Casimir bounds for Cr₇ as a ring of 7 with second-neighbour bonds

All 7 sites are Cr³⁺ (s = 3/2). H = Σ J Sᵢ·Sⱼ over 14 bonds (model values, cm⁻¹):
J = 16 on 1–3, 1–6, 2–4, 2–7, 3–5, 4–6, 5–7
J = 12 on 1–2, 1–7, 2–3, 3–4, 4–5, 5–6, 6–7
Bound E₀, the lowest of its 16,384 energies, by splitting H into solvable pieces.

Bounds are rounded outwards (lower ones down, upper ones up). Gaps, the slack and its shares come from the printed numbers.

If H is a sum of pieces, E₀ is at least the sum of their lowest eigenvalues. S(A) sums the spins on the sites A, so S(A)² = Σ s(s+1) + 2Σ Sᵢ·Sⱼ. Two such spins of sizes a and b, coupled to c (written a ⊗ b → c), have S(A)·S(B) = [c(c+1) − a(a+1) − b(b+1)]/2. Images are under the 14 symmetries generated by (2 7)(3 6)(4 5) and (1 2 3 4 5 6 7).

Minimizing each bond, E₀ ≥ −7×12×(3/2)×(3/2 + 1) − 7×16×(3/2)×(3/2 + 1) = −735. That would need S₁·S(2,3,6,7) = −4×3.75 = −15, below its minimum −10.5.

A star is a site with some of its neighbours. A linear program shares the couplings among stars:
  4 S₁·S(2,3,6,7) ≥ −4×(3/2)×(6 + 1) = −42 [7 images]
  2 S₁·S(2,3,6) ≥ −2×(3/2)×(9/2 + 1) = −16.5 [14 images]
Pairs in several pieces get their full J: 2×4 + 2×2 = 12 on 1–2; 2×4 + 4×2 = 16 on 1–3 (and pairs equivalent by symmetry). So E₀ ≥ −7×42 − 14×16.5 = −525. No weights do better: ⟨Sᵢ·Sⱼ⟩ = −2.25 on 1–2, 1–7, 2–3, 3–4, 4–5, 5–6, 6–7; −3 on 1–3, 1–6, 2–4, 2–7, 3–5, 4–6, 5–7 obeys all such inequalities at this energy. But it makes S(1,2,3)² = 11.25 + 2×(−2×2.25 − 3) = −3.75, below its minimum 0.75.

Adding triangles:
  5 S₁·S(3,6) ≥ −5×(3/2)×(3 + 1) = −30; likewise S₂·S(4,7), S₃·S(1,5), S₄·S(2,6), S₅·S(3,7), S₆·S(1,4) and S₇·S(2,5)
  3 S(1,2,3)² ≥ 3×(1/2)×(3/2) = 2.25; likewise S(1,2,7)², S(1,6,7)², S(2,3,4)², S(3,4,5)², S(4,5,6)² and S(5,6,7)²
Pairs in several pieces get their full J: 2×6 = 12 on 1–2; 6 + 2×5 = 16 on 1–3 (and pairs equivalent by symmetry). Subtract the squares' s(s+1) terms, 63×3.75 = 236.25. So E₀ ≥ −7×30 + 7×2.25 − 236.25 = −430.5. Bicliques such as S(1,4)·S(2,3,6) gain nothing.

S(A)², S(B)² and S(A)·S(B) commute, so mixed pieces are solvable too, bonded or not:
  (392/67) S(1…7)² ≥ (392/67)×(1/2)×(3/2) = 294/67
  −(128/67) S₁·S(2,4,5,7) + (48/67) S(2,4,5,7)² is least at 3/2 ⊗ 2 → 7/2: −(128/67)×3 + (48/67)×6 = −96/67 [7 images]
  −(360/67) S₁·S(4,5) + (90/67) S(4,5)² is least at 3/2 ⊗ 3 → 9/2: −(360/67)×(9/2) + (90/67)×12 = −540/67 [7 images]
Pairs in several pieces get their full J: 784/67 + 180/67 + 96/67 − 2×128/67 = 12 on 1–2; 784/67 + 3×96/67 = 16 on 1–3; 784/67 + 2×96/67 − 2×128/67 − 2×360/67 = 0 on 1–4 (and pairs equivalent by symmetry). Subtract the squares' s(s+1) terms, (5348/67)×(15/4) = 20055/67. So E₀ ≥ 294/67 − 7×96/67 − 7×540/67 − 20055/67 = −24213/67.

Any state's mean energy bounds E₀ from above. A collinear state with 2, 3, 6 down frustrates 1–7, 2–3, 4–5, 5–7 and gives −6×36 − 4×27 + 3×27 + 36 = −207. In a coupled state Sᵢ acts as gᵢS(A) (projection theorem), with g = 1 at first. Joining A to B adds the energy K times the product S(A)·S(B), where K = Σ J gᵢgⱼ over the bonds between them:
  Align S(1,4) to 3: g = 1/2.
  Align S(2,5) to 3: g = 1/2.
  S(2,5) with S₇, 3 ⊗ 3/2 → 3/2: product (3.75 − 12 − 3.75)/2 = −6, K = 2×16×(1/2) = 16, energy −96; g scales by (12 − 6)/3.75 = 8/5 and −3/5.
  S(1,4) with S₆, 3 ⊗ 3/2 → 3/2: product (3.75 − 12 − 3.75)/2 = −6, K = 2×16×(1/2) = 16, energy −96; g scales by (12 − 6)/3.75 = 8/5 and −3/5.
  S(1,4,6) with S(2,5,7), 3/2 ⊗ 3/2 → 2: product (6 − 3.75 − 3.75)/2 = −0.75, K = 2×12×(4/5)×(4/5) + 2×12×(−3/5)×(4/5) + 16×(4/5)×(4/5) + 12×(−3/5)×(−3/5) = 18.4, energy −13.8; g scales by 1/2 and 1/2.
  S(1,2,4,5,6,7) with S₃, 2 ⊗ 3/2 → 1/2: product (0.75 − 6 − 3.75)/2 = −4.5, K = 2×16×(2/5) + 2×12×(2/5) = 22.4, energy −100.8.
So E₀ ≤ −2×96 − 13.8 − 100.8 = −306.6, with S = 1/2.

method | certified E₀ | relative gap to −344.75
14 bonds | ≥ −735.00 | 113%
+ 77 stars | ≥ −525.00 | 52%
+ 7 triangles | ≥ −430.50 | 25%
+ 21 bicliques | ≥ −430.50 | 25%
15 pieces as above | ≥ −361.39 | 4.8%
SDP, ⟨O†O⟩ ≥ 0 for O linear in the spins (3 moments, <0.1 s) | ≥ −448.51 | 30%
SDP, O quadratic (27 moments, <0.1 s) | ≥ −355.34 | 3.1%
collinear | ≤ −207.00 | 40%
coupled | ≤ −306.60 | 11%
diagonalization (blocks ≤ 426, 0.1 s) | −344.76 to −344.75 | 0

Uncertified ⟨Sᵢ·Sⱼ⟩, averaged over images, in one of the degenerate ground states (coupled state in brackets): −0.62 (−0.59) on 1–2, −2.61 (−2.30) on 1–3. The last split's slack, −344.75 + 361.39 = 16.64, divides among its pieces by how far their means in that state (from unrounded correlations) exceed their minima:
piece | mean | minimum | share with images
−(360/67) S₁·S(4,5) + (90/67) S(4,5)² | −6.755 | −540/67 | 55%
−(128/67) S₁·S(2,4,5,7) + (48/67) S(2,4,5,7)² | −0.36 | −96/67 | 45%
(392/67) S(1…7)² | 294/67 | 294/67 | 0%

Diagonalization finds S = 1/2 for the ground state. It puts other total spins, led by 3/2, above −322.95, so at least 21.8 cm⁻¹ higher.